Bosons with three-body repulsion on the striped square lattice at filling 1

Each site of the infinite striped square lattice (rows of A sites alternate with rows of B sites) holds any number of bosons, n = b†b. An A site (1/2 of all) has 2 AA bonds and 2 AB bonds, and a B site has 2 AB bonds and 2 BB bonds.
H = −Σ_AA K_ij − 2 Σ_AB K_ij − 2 Σ_BB K_ij + Σ u_i, with K_ij = b_i†b_j + h.c. and u = (3/2)n(n − 1) + 4n(n − 1)(n − 2), to which B sites add 2n.
Bound e, the lowest energy per site at mean density ⟨n⟩ = 1.

Bounds and percentage ranges are rounded outwards (lower ends down, upper ends up). Gaps and other percentages come from the printed numbers.

Anderson's bound writes H as a sum of overlapping cluster Hamiltonians h, each at least its lowest level. A chemical potential handles the density: replacing u by v = u + 4n shifts e by 4. Each h conserves N = Σ n, so small N can be diagonalized (levels at or near the minimum are rounded down, to certified floors). For the tail of large N, h is bounded by a sum of one-site floors, since ±K_ij ≤ n_i + n_j.
An AA bond has h = −K₁₂ + (1/6)(v₁ + v₂). On |1, 1⟩, |2, 0⟩ (symmetrized) it is [4/3, −2; −2, 11/6]. For N = 0…3 the lowest levels are 0, −0.333, −0.4323, 0.095. For whole n the floor is (2/3)n³ − 1.75n² + 0.75n ≥ 0.2n − 17/30 on each end, so h ≥ 0.2N − 17/15, which is at least −0.3334 from N = 4 on.
An AB bond, from A to B, has h = −2K₁₂ + (1/3)v₁ + ¼v₂. On |0, 2⟩, |1, 1⟩, |2, 0⟩ it is [15/4, −2√2, 0; −2√2, 17/6, −2√2; 0, −2√2, 11/3]. For N = 0…3 the lowest levels are 0, −0.585, −0.7532, 0.237. For whole n the floor is (4/3)n³ − 3.5n² + 1.5n ≥ 0.6n − 23/15 on A and n³ − 2.625n² + 1.125n ≥ 0.6n − 1.45 on B, so h ≥ 0.6N − 179/60, which is at least −0.5834 from N = 4 on.
A BB bond has h = −2K₁₂ + ¼(v₁ + v₂). On |1, 1⟩, |2, 0⟩ (symmetrized) it is [3, −4; −4, 15/4]. For N = 0…3 the lowest levels are 0, −0.5, −0.6426, 0.287. For whole n the floor is n³ − 2.625n² + 1.125n ≥ 0.3n − 0.85 on each end, so h ≥ 0.3N − 1.7, which is at least −0.5 from N = 4 on.
So e ≥ −4 + 1/2 × (−0.4323) − 0.7532 + 1/2 × (−0.6426) ≥ −5.291.

For the star of bonds around an A site, let h be 0.48u + 0.56n at the centre, plus the mean of 0.14u + 0.19n − K over its 2 AA neighbours, plus the mean of 0.16u + 0.27n − 1.48K over its 2 AB neighbours. For N = 0…8 the lowest levels are 0, −0.882, −1.551, −2.015, −2.317, −2.4704, −2.468, −2.283, −1.861, and none is below −1.111 from there to N = 11. For whole n the floor is 1.92n³ − 5.04n² + 1.2n ≥ 2n − 6.4 on the centre, 0.28n³ − 0.735n² + 0.05n ≥ 2n − 4.905 on each of 2 tips and 0.32n³ − 0.84n² + 0.075n ≥ 2n − 4.695 on each of 2 tips, so h ≥ 2N − 25.6, which is at least −1.6 from N = 12 on.
For the star of bonds around a B site, let h be 0.64u + 0.78n at the centre, plus the mean of 0.38u + 1.14n − 2.52K over its 2 AB neighbours, plus the mean of 0.2u + 0.84n − 2K over its 2 BB neighbours. For N = 0…8 the lowest levels are 0, −1.066, −1.897, −2.433, −2.697, −2.7001, −2.427, −1.828, −0.805, and none is below 0.798 from there to N = 11. For whole n the floor is 2.56n³ − 6.72n² + 1.7n ≥ 4n − 11 on the centre, 0.76n³ − 1.995n² + 0.545n ≥ 4n − 8.81 on each of 2 tips and 0.4n³ − 1.05n² + 0.27n ≥ 4n − 9.84 on each of 2 tips, so h ≥ 4N − 48.3, which is at least −0.3 from N = 12 on.
The stars add up to H with u replaced by u + 1.89n, so e ≥ −1.89 + 1/2 × (−2.4704) + 1/2 × (−2.7001) ≥ −4.476.

Trial states bound e from above. The best Gutzwiller product of one-site states that was found has probabilities P(0), P(1), … ≈ 0.235, 0.506, 0.247, 0.012, <0.001, … with |⟨b⟩| = 0.94 on A, and 0.285, 0.482, 0.219, 0.014, <0.001, … with |⟨b⟩| = 0.93 on B. From its unrounded amplitudes, on-site energy 2.118 and hopping −6.122 give e ≤ −4.004. Products of clusters of 2 sites, holding 1/2 of the AB bonds, give −4.043. Those of 4 sites, holding 1/2 of the AA bonds, 1/2 of the AB bonds and 1/2 of the BB bonds, give −4.069.

In the table, a cluster's bonds first have equal weights within a class, each with its share of its ends. Then each u, n and bond gets its own weight. The chemical potential is optimized for every entry. Sectors up to the listed N are certified one by one, on symmetric states, which hold the lowest level by Perron–Frobenius. A double star is a bond and every bond that touches it. An asterisk means that the tail's floor is reached, so a higher N could do better. Gaps from the reweighted bounds to −4.069 are relative to T = 6.15, the size of the hopping energy in the cluster product.
clusters | sites | N ≤ | states in the largest sector | e ≥ (equal) | e ≥ (reweighted) | gap | seconds
bonds | 2, 2, 2 | 24 | 25 | −5.291 | −5.291 | 20% | 0.5
4-rings | 4 | 8 | 85 | −4.640 | −4.640 | 9.3% | 0.09
stars | 5, 5 | 12 | 588 | −4.485 | −4.476 | 6.6% | 2
two 4-rings on one bond | 6, 6, 6 | 15 | 7872 | −4.464 | −4.435 | 6.0% | 7
double stars | 8, 8, 8 | 15 | 59664 | −4.843* | −4.827* | 12% | 94

For the two 4-rings on one bond, leaving the weights of n, of u or of the bonds unoptimized gives −4.437, −4.455 or −4.460. With all weights free, also making equivalent sites agree on every P(n) up to n = 4 gives −4.434. Thus −4.434 ≤ e ≤ −4.069, and the Gutzwiller bound is too high by 1.0% to 7.0% of T.

With the hopping scaled by s, using reweighted stars:
s | e ≥ | Gutzwiller e ≤ | its largest |⟨b⟩|
1/4 | 0.071 | 0.233 | 0.86
1/2 | −1.353 | −1.069 | 0.92
3/4 | −2.885 | −2.500 | 0.93
5/4 | −6.103 | −5.555 | 0.95
3/2 | −7.752 | −7.141 | 0.96
2 | −11.102 | −10.386 | 0.98
As e is concave in s, the true hopping energy at s = 1 is at least (−11.102 + 4.069)/1 = −7.033 and at most (−4.069 − 0.071)/0.75 = −5.52.